Temple's inequality by Wick ordering in three dimensions

(a) A particle in three dimensions has H = −∇² + V with V = x⁴/5 + x²z²/10 + y²z²/4 + z⁴/4 − x²y/2 + y² + z² (ħ²/2m = 1). E₀ is its lowest energy. Enclose E₀ from the mean and variance of H in a Gaussian.
(b) As in (a), with V = x⁴/5 + x²z²/2 + y²z²/4 + z⁴/4 − x²y/2 + y² + z².

Bounds are rounded outwards (lower ones down, upper ones up), and energy variances are rounded up. Gaps and percentages come from the rounded numbers as printed.

(a) The ground state is unchanged by every reversal of coordinates that keeps V; let E₁ be the next such level. With V₀ = 4x²/25 + 16y²/25 + 36z²/25,
  V − V₀ = (1/5)(x² + z²/4 − 5y/4 − 2/5)² + (19/80)(z² + 5y/19 − 16/19)² + y²z²/4 + (59/1900)(y − 90/59)² − 2011/7375
V₀'s first such excited state is the one that grows as x² times its Gaussian, at 2/5 + 4/5 + 6/5 + 4/5 + 4/5 = 4, so E₁ ≥ 4 − 2011/7375 > 37/10 = ρ. If E₁ ≥ ρ, then (H − E₀)(H − ρ) ≥ 0, so a state of mean energy η < ρ and variance σ² gives Temple's bounds η − σ²/(ρ − η) ≤ E₀ ≤ η.

If a Gaussian φ² gives x the variance α, the Wick powers :x²: = x² − α, :x³: = x³ − 3αx and :x⁴: = x⁴ − 6αx² + 3α² are orthogonal, with ⟨(:xⁿ:)²⟩ = n!αⁿ. Mixed powers are their products. In them, the constant term of Hφ/φ is η and the rest gives σ².

Take φ = e^(−x²/2 − y²/2 − z²/2), with variances (1/2, 1/2, 1/2). Then
  Hφ/φ = x⁴/5 + x²z²/10 + y²z²/4 + z⁴/4 − x²y/2 − x² + 3
    = (1/5):x⁴: + (1/10):x²z²: + (1/4):y²z²: + (1/4):z⁴: − (1/2):x²y: − (7/20):x²: + (1/8):y²: + (37/40):z²: − (1/4):y: + 117/40
  σ² = (1/5)²(3/2) + (1/10)²(1/4) + (1/4)²(1/4) + (1/4)²(3/2) + (1/2)²(1/4) + (7/20)²(1/2) + (1/8)²(1/2) + (37/40)²(1/2) + (1/4)²(1/2) ≤ 0.763
with 56% of that from :z²:. So η = 117/40 and E₀ ≥ 117/40 − 0.763/(37/10 − 117/40) = 12031/6200 > 1.94.

Take φ = e^(−x²/2 − y²/2 − 7z²/10), with variances (1/2, 1/2, 5/14). Then
  Hφ/φ = x⁴/5 + x²z²/10 + y²z²/4 + z⁴/4 − x²y/2 − x² − 24z²/25 + 17/5
    = (1/5):x⁴: + (1/10):x²z²: + (1/4):y²z²: + (1/4):z⁴: − (1/2):x²y: − (51/140):x²: + (5/56):y²: − (349/1400):z²: − (1/4):y: + 702/245
  σ² = (1/5)²(3/2) + (1/10)²(25/196) + (1/4)²(25/196) + (1/4)²(1875/4802) + (1/2)²(1/4) + (51/140)²(1/2) + (5/56)²(1/2) + (349/1400)²(25/98) + (1/4)²(1/2) ≤ 0.274
with 24% of that from :x²:. So η = 702/245 and E₀ ≥ 702/245 − 0.274/(37/10 − 702/245) > 2.53.

So 2.53 ≤ E₀ ≤ 2.87, a gap of 12% of the zero-point energy. Numerically (uncertified) E₀ ≈ 2.796. On the same scale the lower bounds 1.94 and 2.53 miss it by 31% and 9.5%, and the upper bounds 2.93 and 2.87 by 4.8% and 2.6%.

(b) With V₀ = x²/4 + 9y²/16 + 25z²/16,
  V − V₀ = (1/5)(x² + 5z²/12 − 5y/4 − 5/8)² + (31/144)(z² + 15y/31 − 33/31)² + x²z²/3 + y²z²/4 + (37/496)(y − 45/74)² − 207/592
V₀'s first such excited state is the one that grows as y times its Gaussian, at 1/2 + 3/4 + 5/4 + 3/2 = 4, so E₁ ≥ 4 − 207/592 > 18/5 = ρ.

Take φ = e^(−x²/2 − y²/2 − z²), with variances (1/2, 1/2, 1/4). Then
  Hφ/φ = x⁴/5 + x²z²/2 + y²z²/4 + z⁴/4 − x²y/2 − x² − 3z² + 4
    = (1/5):x⁴: + (1/2):x²z²: + (1/4):y²z²: + (1/4):z⁴: − (1/2):x²y: − (11/40):x²: + (1/16):y²: − (9/4):z²: − (1/4):y: + 973/320
  σ² = (1/5)²(3/2) + (1/2)²(1/16) + (1/4)²(1/16) + (1/4)²(3/32) + (1/2)²(1/4) + (11/40)²(1/2) + (1/16)²(1/2) + (9/4)²(1/8) + (1/4)²(1/2) ≤ 0.852
with 74% of that from :z²:. So η = 973/320 and E₀ ≥ 973/320 − 0.852/(18/5 − 973/320) > 1.517.

Take φ = e^(−x²/2 − y²/2 − 3z²/4), with variances (1/2, 1/2, 1/3). Then
  Hφ/φ = x⁴/5 + x²z²/2 + y²z²/4 + z⁴/4 − x²y/2 − x² − 5z²/4 + 7/2
    = (1/5):x⁴: + (1/2):x²z²: + (1/4):y²z²: + (1/4):z⁴: − (1/2):x²y: − (7/30):x²: + (1/12):y²: − (3/8):z²: − (1/4):y: + 353/120
  σ² = (1/5)²(3/2) + (1/2)²(1/9) + (1/4)²(1/9) + (1/4)²(8/27) + (1/2)²(1/4) + (7/30)²(1/2) + (1/12)²(1/2) + (3/8)²(2/9) + (1/4)²(1/2) ≤ 0.269
with 23% of that from :x²y:. So η = 353/120 and E₀ ≥ 353/120 − 0.269/(18/5 − 353/120) > 2.533.

So 2.533 ≤ E₀ ≤ 2.942, a gap of 14% of the zero-point energy. Numerically (uncertified) E₀ ≈ 2.8846. On the same scale the lower bounds 1.517 and 2.533 miss it by 47% and 12%, and the upper bounds 3.041 and 2.942 by 5.4% and 2.0%.